Blume–Emery–Griffiths model on the spinel cation lattice, with J₁, J₂, K₁ and D

The infinite spinel cation lattice has sites (1,1,−3), (3,−1,−1) of type A and (0,0,0), (2,2,0), (2,0,2), (0,2,2) of type B, repeated with periods (4,4,0), (4,0,4) and (0,4,4), with metric R² = x² + y² + z². Each site has a spin S = 0 or ±1, and H = Σ J SᵢSⱼ + Σ K Sᵢ²Sⱼ² + Σ D Sᵢ², counting each pair once, with couplings labelled by symmetry class.

class | R² | example | pairs per site
1 | 8 | (0,0,0) to (2,2,0), B–B | 2
2 | 11 | (−3,1,1) to (0,0,0), A–B | 4

Bound the ground-state energy per site, E₀, for (J₁, J₂, K₁, D) = (6, −1, 5, −1), (3, −2, 3, 4), (8, 6, 8, 1) and (−3, 1, −3, 3).

With spatial averages Q = ⟨S²⟩, C = ⟨SᵢSⱼ⟩ and X = ⟨Sᵢ²Sⱼ²⟩, the energy per site is E = 2J₁C₁ + 4J₂C₂ + 2K₁X₁ + (1/3)DQ_A + (2/3)DQ_B. An inequality that holds in every state of a small cluster can be averaged over all the cluster's symmetry images. That makes it a linear constraint on these moments in any configuration, periodic or not. Below, a, b, c, … are the values on a cluster's sites, in order, and brackets give the classes of their pairs. Each step adds a constraint that the last optimum violates, and minimizes E again. The steps were picked from a wider search, with the final certificate known.

For (6, −1, 5, −1), E = −(1/3)Q_A − (2/3)Q_B + 12C₁ − 4C₂ + 10X₁. Term by term, E ≥ −17 at the moments (Q_A, Q_B, C₁, C₂, X₁) = (1, 1, −1, 1, 0).
On the pair a (0,0,0), b (2,2,0) [types BB; in class 1], ab + a²b² ≥ 0 in all 3² states, so L₁ = C₁ + X₁ ≥ 0. It was −1 at the last optimum; now linear programming gives E ≥ −7 at (1, 1, −1, 1, 1).
On the triangle a (0,0,0), b (−3,1,1), c (0,2,2) [types BAB; ac in class 1; ab, bc in 2], a² + c² − ab + ac − bc − a²c² ≥ 0 in all 3³ states, so L₂ = 2Q_B + C₁ − 2C₂ − X₁ ≥ 0. It was −2; now E ≥ −5 at (1, 1, 0, 1, 0).
On the sites of L₁, −a² − b² + a²b² ≥ −1 in all 3² states, so L₃ = 1 − 2Q_B + X₁ ≥ 0. It was −1; now E ≥ −3 at (1, 1, −1, 0, 1).
On (0,0,0), (2,2,0), (2,0,2) [types BBB; all pairs in class 1], 2a² + 2b² + 2c² + 3ab + 3ac + 3bc − a²b² − a²c² − b²c² ≥ 0 in all 3³ states, so L₄ = 2Q_B + 3C₁ − X₁ ≥ 0. It was −2; now E ≥ −25/9 at (1, 2/3, −1/3, 1/3, 1/3).
On the tetrahedron a (3,−1,−1), b (0,0,0), c (2,2,0), d (2,0,2) [types ABBB; bc, bd, cd in 1; ab, ac, ad in 2], b² + c² + d² − ab − ac − ad + 2bc + 2bd + 2cd ≥ 0 in all 3⁴ states, so L₅ = Q_B + 2C₁ − C₂ ≥ 0. It was −1/3; now E ≥ −8/3 at (1, 1/2, 0, 1/2, 0).
On the sites of L₄, −a² − b² − c² + a²b² + a²c² + b²c² ≥ −1 in all 3³ states, so L₆ = 1 − 3Q_B + 3X₁ ≥ 0. It was −1/2; now E ≥ −17/9 at (1, 1/3, 0, 1/3, 0).
On the regular tetrahedron a (0,0,0), b (2,2,0), c (2,0,2), d (0,2,2) [types BBBB], add these lines, whose means follow the arrows:
  −(a² + b² + c² + d²) → −4Q_B
  a²b² + a²c² + a²d² + b²c² + b²d² + c²d² → 6X₁
Over 3⁴ states the least sum is −1, so L₇ = 1 − 4Q_B + 6X₁ ≥ 0. It was −1/3; now E ≥ −5/3 at (1, 1/2, −1/6, 1/6, 1/6).
The certificate is E + 5/3 = 4L₁ + 4L₅ + (2/3)L₆ + (2/3)L₇ + (1/3)(1 − Q_A), in which no term is negative. From above, a search of periodic cells suggests S = −1 where 5x + 3y + z ≡ 0, 5, 11, 19 mod 24; S = +1 for 3, 8, 13, 21; otherwise S = 0 (18-site cell). Per cell SᵢSⱼ sums to −6 over 36 and 12 over 72 pairs, which matches the optimum, so E₀ = −5/3.
Relative to the ordering energy (a uniformly random configuration’s energy minus this one’s), 34/9 + 5/3 = 49/9, the gap went 282%, 98%, 61%, 24%, 20%, 18%, 4.1%, 0, and dropping one constraint reopens it to 9.2% (L₁), 20% (L₅), 1.5% (L₆) or 4.1% (L₇). In this structure (1,1,5) and (3,3,19) and their periodic copies can each change at no cost, and no two share a term, so the residual entropy is at least (1/9) ln 2 per site.

For (3, −2, 3, 4), E = (4/3)Q_A + (8/3)Q_B + 6C₁ − 8C₂ + 6X₁. With L₁ to L₇, E ≥ −4/3 at (0, 1/4, 0, 1/4, 0).
On (0,0,0), (−3,1,1) [types BA; in class 2], b² − ab ≥ 0 in all 3² states, so L₈ = Q_A − C₂ ≥ 0. It was −1/4; now E ≥ −1 at (1/4, 1/4, 0, 1/4, 0).
On the sites of L₂, 2b² − 2ab + ac − 2bc + a²c² ≥ 0 in all 3³ states, so L₉ = 2Q_A + C₁ − 4C₂ + X₁ ≥ 0. It was −1/2; now E ≥ −2/3 at (1/2, 1/4, 0, 1/4, 0).
On the tetrahedron a (3,−1,−1), b (0,0,0), c (2,2,0), d (2,0,2) [types ABBB], add:
  2a² → 2Q_A
  bc + bd + cd → 3C₁
  −2(ab + ac + ad) → −6C₂
  b²c² + b²d² + c²d² → 3X₁
Over 3⁴ states the least sum is 0, so L₁₀ = 2Q_A + 3C₁ − 6C₂ + 3X₁ ≥ 0. It was −1/2; now E ≥ −1/3 at (3/4, 1/4, 0, 1/4, 0).
The certificate is E + 1/3 = (4/3)L₂ + (4/3)L₅ + (1/3)L₇ + (2/3)L₁₀ + (10/3)X₁. Take S = +1 where 5x − 3y + z ≡ 1, 7, 9, 15, 20 mod 24; otherwise S = 0 (18-site cell). Per cell SᵢSⱼ sums to 0 over 36 and 16 over 72 pairs, and the moments are (2/3, 1/4, 0, 2/9, 0), so −1/3 ≤ E₀ ≤ −2/9. The gap, (4/3)·(1/18) + (4/3)·(1/36) = 1/9, comes from L₂ = 1/18 and L₅ = 1/36. The search did not close it.
Relative to the ordering energy, 16/3 + 2/9 = 50/9, the gap went 20%, 14%, 8.0%, 2.0%, and dropping one constraint widens it to 12% (L₂), 4.0% (L₇) or 8.0% (L₁₀). Dropping just L₅ costs nothing. The simpler choice of S = 0 everywhere has moments (0, 0, 0, 0, 0), so the certificate's nonzero term is L₇ = 1, and it lies (1/3)·1 = 1/3 above the lower bound.

For (8, 6, 8, 1), E = (1/3)Q_A + (2/3)Q_B + 16C₁ + 24C₂ + 16X₁. With L₁ to L₁₀, E ≥ −24 at (0, 0, 0, −1, 0).
On the sites of L₈, a² + ab ≥ 0 in all 3² states, so L₁₁ = Q_B + C₂ ≥ 0. It was −1; now E ≥ −140/9 at (0, 2/3, −1/3, −2/3, 1/3).
On the sites of L₈, b² + ab ≥ 0 in all 3² states, so L₁₂ = Q_A + C₂ ≥ 0. It was −2/3; now E ≥ −46/3 at (2/3, 2/3, −1/3, −2/3, 1/3).
On the sites of L₂, a² + c² + ab + ac + bc − a²c² ≥ 0 in all 3³ states, so L₁₃ = 2Q_B + C₁ + 2C₂ − X₁ ≥ 0. It was −2/3; now E ≥ −68/9 at (1/3, 1/2, −1/6, −1/3, 1/6).
On the sites of L₁₀, add:
  2a² → 2Q_A
  bc + bd + cd → 3C₁
  2(ab + ac + ad) → 6C₂
  b²c² + b²d² + c²d² → 3X₁
Over 3⁴ states the least sum is 0, so L₁₄ = 2Q_A + 3C₁ + 6C₂ + 3X₁ ≥ 0. It was −4/3; now E ≥ −22/3 at (1, 1/2, −1/6, −1/3, 1/6).
On a (3,−1,−1), b (0,0,0), c (2,2,0), d (2,0,2), e (0,2,2) [types ABBBB], add:
  −(b² + c² + d²) − 2e² → −5Q_B
  bc + bd + cd → 3C₁
  ab + ac + ad → 3C₂
  2(b²e² + c²e² + d²e²) + b²c² + b²d² + c²d² → 9X₁
Over 3⁵ states the least sum is −2, so L₁₅ = 2 − 5Q_B + 3C₁ + 3C₂ + 9X₁ ≥ 0. It was −1/2; now E ≥ −250/39 at (12/13, 9/13, −1/3, −1/3, 5/13).
On the sites of L₁₀, add:
  −(b² + c² + d²) → −3Q_B
  bc + bd + cd → 3C₁
  ab + ac + ad → 3C₂
  b²c² + b²d² + c²d² → 3X₁
Over 3⁴ states the least sum is −2, so L₁₆ = 2 − 3Q_B + 3C₁ + 3C₂ + 3X₁ ≥ 0. It was −12/13; now E ≥ −6 at (1, 1/2, 1/6, −1/2, 1/6).
The certificate is E + 6 = (2/3)L₇ + (15/2)L₁₃ + (1/6)L₁₄ + (11/6)L₁₅ + (5/6)L₁₆. Take S = −1 where z ≡ 0 mod 4; S = +1 for 1, 3; otherwise S = 0 (6-site cell). Per cell SᵢSⱼ sums to 2 over 12 and −12 over 24 pairs, which matches the optimum, so E₀ = −6.
Relative to the ordering energy, 70/9 + 6 = 124/9, the gap went 131%, 69%, 68%, 11%, 9.7%, 3.0%, 0, and dropping one constraint reopens it to 10% (L₁₃), 1.2% (L₁₄), 3.3% (L₁₅) or 3.0% (L₁₆). Dropping just L₇ costs nothing. For general couplings the multipliers are (14J₂ − 9J₁ − K₁ − 2D)/3 on L₇, (8J₂ − 4J₁ − D)/2 on L₁₃, D/6 on L₁₄, (12J₁ − 20J₂ + 4K₁ + 3D)/6 on L₁₅ and (12J₂ − 4J₁ − 4K₁ − 3D)/6 on L₁₆. Varying D alone, the proof holds for 0 ≤ D ≤ 2.

For (−3, 1, −3, 3), E = Q_A + 2Q_B − 6C₁ + 4C₂ − 6X₁. With L₁ to L₁₆, E ≥ −13 at (1, 1, 1, −1, 1).
The certificate is E + 13 = 2L₁₁ + L₁₂ + 6(1 − C₁) + (1 + C₂) + 6(1 − X₁). Take S = +1 on type A and S = −1 on type B. Per cell SᵢSⱼ sums to 12 over 12 and −24 over 24 pairs, which matches the optimum, so E₀ = −13.
Relative to the ordering energy, −2/3 + 13 = 37/3, dropping one constraint reopens the gap to 8.1% (L₁₂). Dropping just L₁₁ costs nothing. As Q_A = 1 + L₁₂ − (1 + C₂), and Q_A ≤ 1 always, any configuration within ε of E₀ has 1 − ε ≤ Q_A ≤ 1.

The searches whose results were kept took 0.2 s, with candidate clusters and inequalities already listed.